Where are the electrons of Lr³⁶⁺?

The lawrencium ion Lr³⁶⁺ has 67 electrons and a fixed nucleus, with H = Σᵢ(−½∇ᵢ² − 103/rᵢ) + W (continuum, nonrelativistic, atomic units), where W sums 1/rᵢⱼ over 2211 pairs. Let n count the electrons within R of the nucleus. Bound ⟨n⟩ in an exact ground state, of energy E, for R = 0.019, 0.065, 0.17, 0.3 and 0.77 bohr.

Bounds are rounded outwards (lower ones down, upper ones up). The gap and percentages come from the printed numbers.

The Hartree–Fock determinant [Kr] 4d¹⁰ 4f¹⁴ 5s² 5p⁵ ²P° gives E ≤ −32950. So for any number t, a lower bound L on H + tn gives, in the ground state, t⟨n⟩ ≥ L − E ≥ L + 32950. Smearing the 67 electrons to Gaussians of width s lowers their repulsion, and their difference from a screening charge (charges q shaped like exp(−r²/a²)) has a positive Coulomb energy. Dropping that square gives Onsager's inequality W ≥ Σᵢu(rᵢ) − D, with u(r) = maxₛ[Σq erf(r/√(a² + s²))/r − 1/(√(2π)s)] and D = ΣΣqq′/√(π(a² + a′²)). That leaves independent electrons, whose lowest levels we add up. At t = 0, (q, a) = (3, 0.018), (11.3, 0.062), (27.2, 0.17), (25.3, 0.36) gives D ≤ 9585.49 (the unrounded sum of self-energies near 199, 822, 1736, 709 and cross terms near 593, 539, 238, 1917, 883, 1950). At a few radii, with one term for each Gaussian and the smeared electron's self-energy last, adding the terms as rounded:

r | best s | u(r) | screened charge 103 − ru
0.01 | 0.010 | 152 + 201 + 180 + 79 − 40 = 572 | 97.3
0.02 | 0.013 | 120 + 195 + 179 + 79 − 31 = 542 | 92.2
0.05 | 0.022 | 59.2 + 162.2 + 174.1 + 78.6 − 18.1 = 456.0 | 80.2
0.1 | 0.034 | 30.0 + 107.9 + 159.2 + 77.0 − 11.7 = 362.4 | 66.8
0.2 | 0.058 | 15.0 + 56.5 + 120.3 + 71.1 − 6.9 = 256.0 | 51.8
0.5 | 0.15 | 6.00 + 22.60 + 54.30 + 47.07 − 2.66 = 127.31 | 39.3
1 | 0.38 | 3.00 + 11.30 + 27.18 + 25.13 − 1.05 = 65.56 | 37.4

Lower bounds on the filled levels of −½∇² − 103/r + u are 1s² −4746.71, 2s² −885.37, 2p⁶ −863.42, 3s² −265.86, 3p⁶ −254.42, 3d¹⁰ −232.53, 4s² −102.52, 4p⁶ −96.90, 4d¹⁰ −86.22, 4f¹⁴ −71.28, 5s² −51.45, 5p⁵ −48.84, so E ≥ −23821.88 − 9585.49 ≥ −33408. That gap, 458 or 1.4% of the upper bound's size, gets divided by t, so t can't be small, while a large t distorts the atom.

The term tn is a barrier of radius R for t > 0, which bounds the count from below, and a well for t < 0, which bounds it from above. The screening is refitted each time. The table has the best t tried from a round series, and, if that gives information, a smaller and a larger one.

R | t | L | count
0.019 | 1000 | −31531 | ≥ 1.4
0.019 | 2000 | −29829 | ≥ 1.5
0.019 | 5000 | −26003 | ≥ 1.3
0.019 | −1000 | −35470 | ≤ 2.6
0.019 | −2000 | −37743 | ≤ 2.4
0.019 | −5000 | −46436 | ≤ 2.7
0.065 | 200 | −31492 | ≥ 7.2
0.065 | 500 | −28940 | ≥ 8.0
0.065 | 1000 | −25783 | ≥ 7.1
0.065 | −200 | −35507 | ≤ 12.8
0.065 | −500 | −39067 | ≤ 12.3
0.065 | −1000 | −46271 | ≤ 13.4
0.17 | 70 | −31490 | ≥ 20.8
0.17 | 150 | −29493 | ≥ 23.0
0.17 | 300 | −26554 | ≥ 21.3
0.17 | −70 | −35505 | ≤ 36.5
0.17 | −150 | −38184 | ≤ 34.9
0.17 | −300 | −44013 | ≤ 36.9
0.3 | 30 | −32072 | ≥ 29.2
0.3 | 70 | −30523 | ≥ 34.6
0.3 | 150 | −27928 | ≥ 33.4
0.3 | −50 | −35915 | ≤ 59.3
0.3 | −100 | −38631 | ≤ 56.9
0.3 | −200 | −44753 | ≤ 59.1
0.77 | 30 | −31478 | ≥ 49.0
0.77 | 70 | −29166 | ≥ 54.0
0.77 | 150 | −25990 | ≥ 46.4
0.77 | −1000 | −100370 | ≤ 67.5 (no information)

For the barrier of height 150 and radius 0.17, (q, a) = (2.6, 0.017), (10.1, 0.057), (27.2, 0.2), (26.6, 0.38) gives D ≤ 8372.80 and, per electron, the lower bounds 1s² −4644.98, 2s² −776.23, 2p⁶ −755.97, 3s² −205.74, 3p⁶ −187.70, 3d¹⁰ −150.41, 4s² −90.13, 4p⁶ −84.24, 4d¹⁰ −74.09, 4f¹⁴ −67.92, 5s² −47.83, 5p⁵ −45.32, so H + tn ≥ −21119.76 − 8372.80 ≥ −29493. Hence ⟨n⟩ ≥ (−29493 + 32950)/150 ≥ 23.0. Keeping the screening of t = 0 would give only 22.2.

For the well of depth 150 and radius 0.17, (q, a) = (2.3, 0.016), (7.3, 0.049), (34.2, 0.13), (22.8, 0.33) gives D ≤ 11079.28 and, per electron, the lower bounds 1s² −4848.31, 2s² −991.01, 2p⁶ −967.84, 3s² −349.09, 3p⁶ −343.55, 3d¹⁰ −331.97, 4s² −107.94, 4f¹⁴ −101.98, 4p⁶ −101.88, 4d¹⁰ −92.34, 5s² −53.38, 5p⁵ −50.82, so H + tn ≥ −27104.00 − 11079.28 ≥ −38184. Hence ⟨n⟩ ≤ (−38184 + 32950)/(−150) ≤ 34.9. Keeping the screening of t = 0 would give only 35.9.

Taking the best rows, and that the count lies between 0 and 67:

R | subshells with ⟨r⟩ < R | determinant's count | certified count | enclosed charge 103 − ⟨n⟩
0.019 | 1s | 2.0 | 1.5 to 2.4 | 100.6 to 101.5
0.065 | 1s 2s 2p | 9.9 | 8.0 to 12.3 | 90.7 to 95.0
0.17 | 1s 2s 2p 3s 3p 3d | 28.2 | 23.0 to 34.9 | 68.1 to 80.0
0.3 | 1s 2s 2p 3s 3p 3d 4f | 46.3 | 34.6 to 56.9 | 46.1 to 68.4
0.77 | 1s 2s 2p 3s 3p 3d 4s 4p 4d 4f 5s 5p | 66.0 | 54.0 to 67.0 | 36.0 to 49.0

The intervals span 45%, 43%, 42%, 48% and 20% of the determinant's counts. On average at most 13.0 electrons lie beyond 0.77 bohr.